Three electrons in a triple well, in one dimension

Three electrons (ħ = m = 1) move in the continuum on the whole line, in the potential v(x) = −6.5 exp(−(x + 3)²/0.5625) − 6 exp(−x²/0.5625) − 6 exp(−(x − 3)²/0.5625). They have the softened Coulomb repulsion w(r) = 2/√(r² + 0.25). E is the lowest doublet, and E′ the lowest quartet.

Bounds, including those on v, orbital energies and Onsager's cost, are rounded outwards (lower ones down, upper ones up). Tabulated gaps come from the printed numbers.

Cutting the line at ±7 with Neumann conditions can only lower E, and v ≥ −0.001 outside. With one, two or three electrons out there, their repulsion dropped and the rest bounded as below, the energy is at least −8.124 − 0.001 = −8.125, −4.433 − 2 × 0.001 = −4.435 or −3 × 0.001 = −0.003. So a lower bound for |x| < 7 holds on the whole line, up to −8.125.

Inside the cuts, orbitals 1 to 5 have energies of at least −4.433, −4.035, −4.019, −1.188, −0.999. Dropping w gives E ≥ −2 × 4.433 − 4.035 = −12.901.

Onsager: w is positive definite, so the three electrons with countercharges 1, 0.7 and 0.9 at −3, 0 and 3 have energy ≥ 0, self-terms included. In place of their repulsion, v gains w(|x + 3|) + 0.7w(|x|) + 0.9w(|x − 3|), at a cost of ½(3 + 1² + 0.7² + 0.9²)w(0) + 1.33w(3) + 0.9w(6) ≤ 11.774. The new levels inside the cuts give E ≥ −2 × 0.426 − 0.333 − 11.774 = −12.959, worse than dropping w.

A preliminary trial state gives E ≤ −10.79. Bazley's inequality w ≥ P[P(w + c)⁻¹P]⁻¹P − c holds for any projection P and shift c > 0. If P keeps the orbital products with energy under the cutoff −10.79 + 3c, all others stay at or above −10.79, and a finite matrix gives the bound. Projected singly, the pairs in the orbitals (1,1,2), even or odd under exchange, would trade means for harmonic means:
pair | number | ⟨w⟩ | 1/⟨1/(w + 0.5)⟩ − 0.5
(1,1) even | 1 | 3.095 | 2.897
(1,2) odd | 1.5 | 0.511 − 0.001 ≈ 0.510 | 0.475
(1,2) even | 0.5 | 0.511 + 0.001 ≈ 0.512 | 0.476
First order is about −12.901 + 3.095 + 1.5 × 0.510 + 0.5 × 0.512 ≈ −8.785. The cutoff −9.29 keeps 19 doublets and gives −10.808. The best trial state's main configurations in the first eight orbitals have these uncertified weights.
orbitals | energy | in that matrix's lowest state | in the best trial state
(1,2,2) | −4.433 − 2 × 4.035 = −12.503 | 0.0274 | 0.3895
(1,3,3) | −4.433 − 2 × 4.019 = −12.471 | 0.0266 | 0.3774
(1,2,3) | −4.433 − 4.035 − 4.019 = −12.487 | 0.9439 | 0.2294
(1,2,5) | −4.433 − 4.035 − 0.999 = −9.467 | 0.0002 | 0.0006
(1,1,3) | −2 × 4.433 − 4.019 = −12.885 | 0.0003 | 0.0004
(1,1,2) | −2 × 4.433 − 4.035 = −12.901 | 0.0003 | 0.0004
(1,3,5) | −4.433 − 4.019 − 0.999 = −9.451 | 0.0010 | 0.0004
all others | – | 0.0003 | 0.0019

Rayleigh–Ritz with walls at ±7 gives upper bounds, and gaps are relative to w's effect, 2.10.
c | cutoff | Neumann states | lower | upper | gap | time
0.5 | −9.29 | 19 | −10.808 | −10.790 | 0.86% | 50 ms
1 | −7.79 | 59 | −10.7972 | −10.7956 | 0.076% | 60 ms
2 | −4.79 | 173 | −10.796270 | −10.796187 | 0.0040% | 0.10 s
3 | −1.79 | 451 | −10.7962258 | −10.7962163 | 0.00045% | 0.23 s
So −10.7962258 ≤ E ≤ −10.7962163. Even without w, the enclosures of the orbital energies would leave a gap of 2.9×10⁻⁶. The trial state has ⟨Σw⟩ ≈ 1.68 and largest natural occupations 1.017, 1.000, 0.983, under 0.001, with 1.00, 1.00 and 1.00 electrons nearest to x = −3, 0 and 3.

The same method encloses the other state.
state | bound without w (inside the cuts) | main orbitals and weight | lower | upper | minus E
lowest quartet | −12.487 | (1,2,3), over 99% | −10.7960894 | −10.7960803 | [0.0001269, 0.0001455]

Other repulsions give:
w | E | E′ − E
0.2/√(r² + 0.25) | [−12.51616, −12.51564] | [0.20050, 0.20103]
0.5/√(r² + 0.25) | [−12.06233, −12.06229] | [0.00131, 0.00136]
1/√(r² + 0.25) | [−11.63863, −11.63861] | [0.00034, 0.00038]
3/√(r² + 0.25) | [−9.95812, −9.95810] | [0.00005, 0.00009]